Ground-state bootstrap of two coupled Kerr oscillators and one linear mode with two-photon driving

Bosonic modes a, b and c have, with no cut-off on the number of quanta,
  H = a†²a² + 2a†a − 3(a†² + a²) + b†²b² + 2b†b − 3(b†² + b²) + c†c − 0.25(a†b† + ab) − 0.25(b†c† + bc) − 0.25(a†c† + ac).
Bound its lowest eigenvalue E₀ on both sides.

Bounds, including derived ones, are rounded outwards (lower ones down, upper ones up). Widths and growth factors come from the printed numbers.

Means are taken in a ground state, averaged over (a, b, c) → (−a, −b, −c), (a, b) → (b, a) and complex conjugation, so they are real. The equations of motion are
  [a, H] = 2a†a² − 6a† + 2a − 0.25b† − 0.25c†
  [b, H] = 2b†b² − 0.25a† − 6b† + 2b − 0.25c†
  [c, H] = −0.25a† − 0.25b† + c
Stationarity, ⟨[O, H]⟩ = 0, gives
  O = a²: 4⟨a†a³⟩ + 6⟨a²⟩ − 12⟨a†a⟩ − 0.5⟨b†a⟩ − 0.5⟨c†a⟩ − 6 = 0
  O = ab: 2⟨a†a²b⟩ + 2⟨b†ab²⟩ − 0.25⟨a†a⟩ + 4⟨ab⟩ − 12⟨b†a⟩ − 0.25⟨c†a⟩ − 0.25⟨b†b⟩ − 0.25⟨c†b⟩ − 0.25 = 0
  O = c²: −0.5⟨c†a⟩ − 0.5⟨c†b⟩ + 2⟨c²⟩ = 0
  O = b²: 4⟨b†b³⟩ − 0.5⟨b†a⟩ + 6⟨b²⟩ − 12⟨b†b⟩ − 0.5⟨c†b⟩ − 6 = 0
  O = bc: 2⟨b†b²c⟩ − 0.25⟨b†a⟩ − 0.25⟨c†a⟩ − 0.25⟨b†b⟩ + 3⟨bc⟩ − 6⟨c†b⟩ − 0.25⟨c†c⟩ − 0.25 = 0
No operator lowers the ground energy, so ⟨O†[H, O]⟩ ≥ 0:
  O = a: −2⟨a†²a²⟩ + 6⟨a²⟩ − 2⟨a†a⟩ + 0.25⟨ab⟩ + 0.25⟨ac⟩ ≥ 0
  O = a†: 2⟨a†²a²⟩ − 6⟨a²⟩ + 6⟨a†a⟩ − 0.25⟨ab⟩ − 0.25⟨ac⟩ + 2 ≥ 0
  O = c: 0.25⟨ac⟩ + 0.25⟨bc⟩ − ⟨c†c⟩ ≥ 0
  O = c†: −0.25⟨ac⟩ − 0.25⟨bc⟩ + ⟨c†c⟩ + 1 ≥ 0
  O = a†a: 12⟨a²⟩ + 0.25⟨ab⟩ + 0.25⟨ac⟩ ≥ 0
  O = a†b: 2⟨a†²b†a²b⟩ − 2⟨a†b†²ab²⟩ + 0.25⟨a†a²b⟩ − 6⟨b†a²b⟩ + 6⟨a†ab²⟩ + 4⟨a†b†ab⟩ + 0.25⟨a†abc⟩ − 0.25⟨b†ab²⟩ − 0.25⟨b†abc⟩ − 2⟨b†²b²⟩ + 0.5⟨ab⟩ + 6⟨b²⟩ + 0.25⟨bc⟩ ≥ 0

For a short certificate, H equals −10.8 + Σ v†Gv, where the positive pivots of G's Gaussian elimination show that it is a sum of squares:
  v = (b², a², 1), G = [1, 0, −2.195; 0, 1, −2.195; −2.195, −2.195, 9.6782], pivots ≈ 1.0, 1.0, 0.042
    v†Gv = a†²a² + b†²b² − 2.195(a†² + a²) − 2.195(b†² + b²) + 9.6782
  v = (c, c†, b, a, b†, a†), G = [0.9122, 0, −0.175, −0.175, −0.031, −0.031; 0, 0.0878, −0.219, −0.219, 0.175, 0.175; −0.175, −0.219, 1.483, −0.244, −0.805, −0.125; −0.175, −0.219, −0.244, 1.483, −0.125, −0.805; −0.031, 0.175, −0.805, −0.125, 0.517, 0.244; −0.031, 0.175, −0.125, −0.805, 0.244, 0.517], pivots ≈ 0.91, 0.088, 0.90, 0.15, 0.0034, 0.0023
    v†Gv = −0.805(a†² + a²) + 2a†a − 0.25(a†b† + ab) − 0.25(a†c† + ac) − 0.805(b†² + b²) + 2b†b − 0.25(b†c† + bc) + c†c + 1.1218
So E₀ ≥ −10.8.

By themselves, squares O†O with O above weight 2 add nothing, since their leading terms can't cancel. They count in the rows that impose both ⟨O†O⟩ ≥ 0 and ⟨O†[H, O]⟩ ≥ 0. The weights are 1 for a and b and 2 for c. The table has the least and greatest ⟨H⟩ that the constraints allow, for all O up to a weight, from exactly checked semidefinite duals. The width between them is relative to 0.211, the best upper bound's gain over the best coherent state, whose energy is about −9.570.

constraints | free moments | lower | upper | width | seconds
squares only | 19 | −10.739 | none | — | 0.05
both, weight 2 | 28 | −10.739 | −5.741 | 24 | 0.1
both, weight 3 | 84 | −9.835 | −7.785 | 9.7 | 3
both, weight 4 | 201 | −9.78173 | −9.685 | 0.46 | 12

A trial state with 18 oscillator states a mode gives E₀ ≤ −9.78123. With constraints left out at weight 3, each bound's distance from the opposite end of the best interval, [−9.78173, −9.78123], grows by the factor in brackets:

restriction | lower | upper
O above weight 2 only annihilates | −10.609 (×15) | −7.201 (×1.3)
O above weight 2 has at most one creation operator | −9.885 (×1.9) | −7.337 (×1.2)
no O above weight 2 mixes modes | −9.909 (×2.4) | −7.612 (×1.1)
⟨O†[H, O]⟩ ≥ 0 only to weight 2, stationarity kept | −9.835 (×1.0) | −7.430 (×1.2)
⟨O†O⟩ only to weight 2 | −10.125 (×6.4) | −7.121 (×1.3)

With ⟨H⟩ at most the trial state's energy, the constraints bound other means, beside uncertified values.

mean of | certified at weight 3 | an optimum with squares only
a†a | [1.94, 2.08] | 1.84
c†c | [0.40, 0.52] | 0.37
a†²a² | [4.49, 4.78] | 4.81
a†² + a² | [4.18, 4.35] | 4.39
a†b + b†a | [3.57, 4.13] | 3.32
a†b† + ab | [3.61, 4.15] | 3.46
a†b†ab | [3.92, 4.38] | 4.47

The best coherent state, rounded to a = 1.5, b = 1.5 and c = 0.7, gives E₀ ≤ −9.560. The ratio ⟨a†²a²⟩/⟨a†a⟩² is in [1.03, 1.28], so the quanta are bunched. The variance of i(a† − a) is in [0.53, 0.98], below the vacuum's 1.